Proving Temple's hypothesis for ¹Σg⁺, ³Σu⁺ and ¹Σu⁺ in He₂H³⁺ (line, R = 1.25 bohr)

Two electrons move in the continuum around fixed nuclei: He(1), H and He(2) lie on a line in that order, with spacing R, where R = 1.25. In atomic units Ĥ = h₁ + h₂ + 1/r₁₂, with h = −∇²/2 − 2/r_He(1) − 1/r_H − 2/r_He(2). Energies omit the nuclear repulsion, 2·2/1.25 + 4/2.5 = 4.8. The point group is D∞h, of whose rotations about the z axis only multiples of 45° are used to sort the states. In each of the sectors ¹Σg⁺ (totally symmetric), ³Σu⁺ (transforming like z) and ¹Σu⁺, the levels are E₀ ≤ E₁ ≤ …, with each multiplet counted once. How much repulsion must a bound on E₁ keep for Temple's inequality to bound E₀?

Bounds are rounded outwards (lower ones and ρ down, upper ones up). Gaps and widths come from the printed numbers, and the gaps are rounded up.

For a normalized ψ of K symmetrized correlated Gaussians, λ = ⟨Ĥ⟩ is an upper bound and r = (Ĥ − λ)ψ is the residual. If λ < ρ ≤ E₁, then (Ĥ − E₀)(Ĥ − ρ) ≥ 0, which gives Temple's E₀ ≥ λ − ‖r‖²/(ρ − λ). Even with half its kinetic energy, h is certified to stay above −6.3. So with T the electrons' kinetic energy and any s > 0, Ĥ + c ≥ (T + s)/2 for c = 12.6 + s/2. Dividing the product by Ĥ + c discounts the residual's short wavelengths, and gives the weighted bound E₀ ≥ λ − μ(ρ + c)/(ρ − λ) for a certified μ ≥ 2⟨r|(T + s)⁻¹|r⟩. Both norms are rounded up far enough to cover the rounding of λ.

The states of h below −0.65 are counted by the eigenvalues above 1 of its Birman–Schwinger kernel. Expanding that in 1950 Sturmians, with a bound on the rest, shows that eigenvalue number 28 is at most 0.969, so there are only 27: 5×σg + 4×σu + 3×πu + 2×πg + 2×δg + δu + φu. Gaussian orbitals |i⟩ approximate those, and 2×πu + 3×σg + 2×σu + πg + δg more, marked °, allow for correlation. Bounds on their residuals prove h ≥ Σ eᵢ|i⟩⟨i| − 0.65(1 − P), where P projects on all 40. These are the main ones used below, with their radius about the centre of charge, their mean inverse distance from each kind of centre (which shows where they sit) and their e:

orbital | √⟨r²⟩ | ⟨1/r_He(1)⟩ | ⟨1/r_H⟩ | e
1σg | 1.22 | 1.10 | 1.14 | −3.887
1σu | 1.43 | 1.29 | 0.80 | −3.492
2σg | 1.50 | 0.92 | 1.17 | −2.205
3σg | 2.5 | 0.49 | 0.52 | −1.540
2σu | 3.0 | 0.48 | 0.42 | −1.334
4σg | 3.6 | 0.40 | 0.45 | −1.015
3σu | 3.1 | 0.44 | 0.41 | −0.905
6σg° | 2.6 | 0.82 | 1.31 | −0.497
5σu° | 2.4 | 0.94 | 0.86 | −0.381
6σu° | 3.0 | 1.09 | 0.58 | −0.118

Without repulsion a configuration has its bare energy, the sum of its e. A state with an electron outside P is only known to lie above −3.887 − 0.65 = −4.537, a ceiling on every bound from these orbitals. Bazley's projection restores part of the repulsion: by Cauchy–Schwarz, 1/r₁₂ is at least the operator that is (Q r₁₂ Q)⁻¹ on a set Q of configurations and 0 elsewhere, so that replacement lowers every level. A bound is set either by an eigenvalue of the matrix inside Q or by something left outside. Q starts from the lowest two configurations. Each later step adds the lowest one outside if that holds the bound down, and otherwise the one that gains most at that step. The first few give a certificate: with their bare energies D on a diagonal and a rounded matrix M ≥ Q r₁₂ Q, completing squares in D + M⁻¹ − x leaves as many negative ones as there are eigenvalues below x. That is done with the exact M⁻¹ and shown rounded, without terms under 0.0005, and rounding M and x can leave it a little below the table's row for the same configurations. The conclusions use each table's last row, and not these short certificates. Each table also shows how far below λ the two bounds on E₀ fall with that ρ, rounded up.

¹Σg⁺ has 8·9/2 (σg⊗σg) + 6·7/2 (σu⊗σu) + 5·6/2 (πu⊗πu) + 3·4/2 (πg⊗πg) + 3·4/2 (δg⊗δg) + 1·2/2 (δu⊗δu) + 1·2/2 (φu⊗φu) = 86 configurations. With K = 256 (41 s), λ = −7.05463057, ‖r‖² = 0.0710, s = 2, c = 13.6 and μ = 9.34×10⁻⁷.

added to Q | its bare energy | ρ set by | ρ | ρ − λ | Temple gap | weighted gap
nothing |  | (1σu)² | −6.984 | 0.07063057 | 1.01 | 0.00008749
(1σg)² | −3.887 − 3.887 = −7.774 | (1σu)² | −6.984 | 0.07063057 | 1.01 | 0.00008749
(1σu)² | −3.492 − 3.492 = −6.984 | Q's matrix | −6.272 | 0.78263057 | 0.0908 | 0.00000875
(2σg)² | −2.205 − 2.205 = −4.410 | Q's matrix | −6.248 | 0.80663057 | 0.0881 | 0.00000852
1σu 2σu | −3.492 − 1.334 = −4.826 | Q's matrix | −6.238 | 0.81663057 | 0.0870 | 0.00000843
1σu 6σu° | −3.492 − 0.118 = −3.610 | Q's matrix | −6.231 | 0.82363057 | 0.0863 | 0.00000836
1σg 3σg | −3.887 − 1.540 = −5.427 | Q's matrix | −6.224 | 0.83063057 | 0.0855 | 0.00000830
all 86 |  | Q's matrix | −6.156 | 0.89863057 | 0.0791 | 0.00000774

Dropping the repulsion already gives ρ > λ. For the first three, with x = −6.25:

rows of M | rows of M⁻¹, to four decimals | diagonal of D + M⁻¹ − x
1.555  −0.577  −0.083 | 0.7404  0.2518  0.0718 | −0.7836
−0.577  1.780  −0.294 | 0.2518  0.6623  0.1142 | −0.0717
−0.083  −0.294  1.888 | 0.0718  0.1142  0.5506 | 2.3906

The quadratic form is about 2.391(v₃ + 0.030v₁ + 0.048v₂)² − 0.786(v₁ − 0.316v₂)² + 0.0014v₂². Outside Q nothing is below 1σg 2σg at −6.092, so E₁ ≥ −6.25, against the table's −6.248.

³Σu⁺ has 8·6 (σg⊗σu) + 5·3 (πu⊗πg) + 3·1 (δg⊗δu) = 66 configurations. With K = 256 (41 s), λ = −6.89907846, ‖r‖² = 0.0673, s = 2, c = 13.6 and μ = 5.93×10⁻⁷.

added to Q | its bare energy | ρ set by | ρ | ρ − λ | Temple gap | weighted gap
nothing |  | 1σu 2σg | −5.697 | 1.20207846 | 0.0560 | 0.00000390
1σg 1σu | −3.887 − 3.492 = −7.379 | 1σu 2σg | −5.697 | 1.20207846 | 0.0560 | 0.00000390
1σu 2σg | −3.492 − 2.205 = −5.697 | 1σg 2σu | −5.221 | 1.67807846 | 0.0402 | 0.00000297
1σg 2σu | −3.887 − 1.334 = −5.221 | Q's matrix | −5.195 | 1.70407846 | 0.0395 | 0.00000293
2σg 2σu | −2.205 − 1.334 = −3.539 | Q's matrix | −5.184 | 1.71507846 | 0.0393 | 0.00000291
2σg 5σu° | −2.205 − 0.381 = −2.586 | Q's matrix | −5.176 | 1.72307846 | 0.0391 | 0.00000290
2σg 3σu | −2.205 − 0.905 = −3.110 | Q's matrix | −5.170 | 1.72907846 | 0.0390 | 0.00000290
all 66 |  | Q's matrix | −5.136 | 1.76307846 | 0.0382 | 0.00000285

Dropping the repulsion already gives ρ > λ. For the first three, with x = −5.198:

rows of M | rows of M⁻¹, to four decimals | diagonal of D + M⁻¹ − x
2.28  −0.54  −0.23 | 0.4685  0.1144  0.0274 | −1.7125
−0.54  2.16  0.21 | 0.1144  0.4940  −0.0254 | −0.0050
−0.23  0.21  3.05 | 0.0274  −0.0254  0.3317 | 0.3087

The quadratic form is about −1.713(v₁ − 0.067v₂ − 0.016v₃)² + 0.309(v₃ − 0.076v₂)² + 0.0009v₂². Outside Q nothing is below 1σu 3σg at −5.032, so E₁ ≥ −5.198, against the table's −5.195.

¹Σu⁺ has 8·6 (σg⊗σu) + 5·3 (πu⊗πg) + 3·1 (δg⊗δu) = 66 configurations. With K = 256 (42 s), λ = −6.29323871, ‖r‖² = 0.0580, s = 2, c = 13.6 and μ = 1.21×10⁻⁶.

added to Q | its bare energy | ρ set by | ρ | ρ − λ | Temple gap | weighted gap
nothing |  | 1σu 2σg | −5.697 | 0.59623871 | 0.0973 | 0.00001604
1σg 1σu | −3.887 − 3.492 = −7.379 | 1σu 2σg | −5.697 | 0.59623871 | 0.0973 | 0.00001604
1σu 2σg | −3.492 − 2.205 = −5.697 | 1σg 2σu | −5.221 | 1.07223871 | 0.0541 | 0.00000946
1σg 2σu | −3.887 − 1.334 = −5.221 | 1σu 3σg | −5.032 | 1.26123871 | 0.0460 | 0.00000822
1σu 3σg | −3.492 − 1.540 = −5.032 | Q's matrix | −5.018 | 1.27523871 | 0.0455 | 0.00000815
1σu 4σg | −3.492 − 1.015 = −4.507 | Q's matrix | −5.004 | 1.28923871 | 0.0450 | 0.00000807
1σu 6σg° | −3.492 − 0.497 = −3.989 | Q's matrix | −4.991 | 1.30223871 | 0.0446 | 0.00000800
all 66 |  | Q's matrix | −4.939 | 1.35423871 | 0.0429 | 0.00000774

Dropping the repulsion already gives ρ > λ. For the first three, with x = −5.018:

rows of M | rows of M⁻¹, to four decimals | diagonal of D + M⁻¹ − x
1.109  −0.265  0.247 | 0.9522  0.1509  −0.0649 | −1.4088
−0.265  1.560  −0.261 | 0.1509  0.6744  0.0460 | −0.0046
0.247  −0.261  3.017 | −0.0649  0.0460  0.3407 | 0.1377

The quadratic form is about −1.409(v₁ − 0.107v₂ + 0.046v₃)² + 0.141(v₃ + 0.277v₂)² + 0.0007v₂². Outside Q nothing is below 1σu 3σg at −5.032, so E₁ ≥ −5.032.

Below, E₀ is enclosed by λ and the smallest gap. Separate Ritz calculations bound E₁ from above. The width of E₀'s enclosure is given relative to the ionization energy (the ion's ground energy, from a separate trial function, less this level's upper bound: −3.886 + 7.054 = 3.168 for ¹Σg⁺, −3.886 + 6.899 = 3.013 for ³Σu⁺, −3.886 + 6.293 = 2.407 for ¹Σu⁺).

sector | leading configurations of E₀ → E₁ (uncertified) | E₀ | width | E₁ | E₁ − E₀
¹Σg⁺ | (1σg)² (86%) → (1σu)² (78%) | [−7.05463831, −7.05463057] | 0.00024% | [−6.156, −6.105] | [0.898, 0.950]
³Σu⁺ | 1σg 1σu (99%) → 1σu 2σg (97%) | [−6.89908131, −6.89907846] | 0.000095% | [−5.136, −5.121] | [1.763, 1.779]
¹Σu⁺ | 1σg 1σu (94%) → 1σu 2σg (52%) | [−6.29324645, −6.29323871] | 0.00032% | [−4.939, −4.892] | [1.354, 1.402]

The lowest triplet is ³Σu⁺, as the same methods give ³Σg⁺ ≥ −5.490, ³Πu ≥ −5.300, ³Πg ≥ −4.950 and at least −4.656 in every other sector.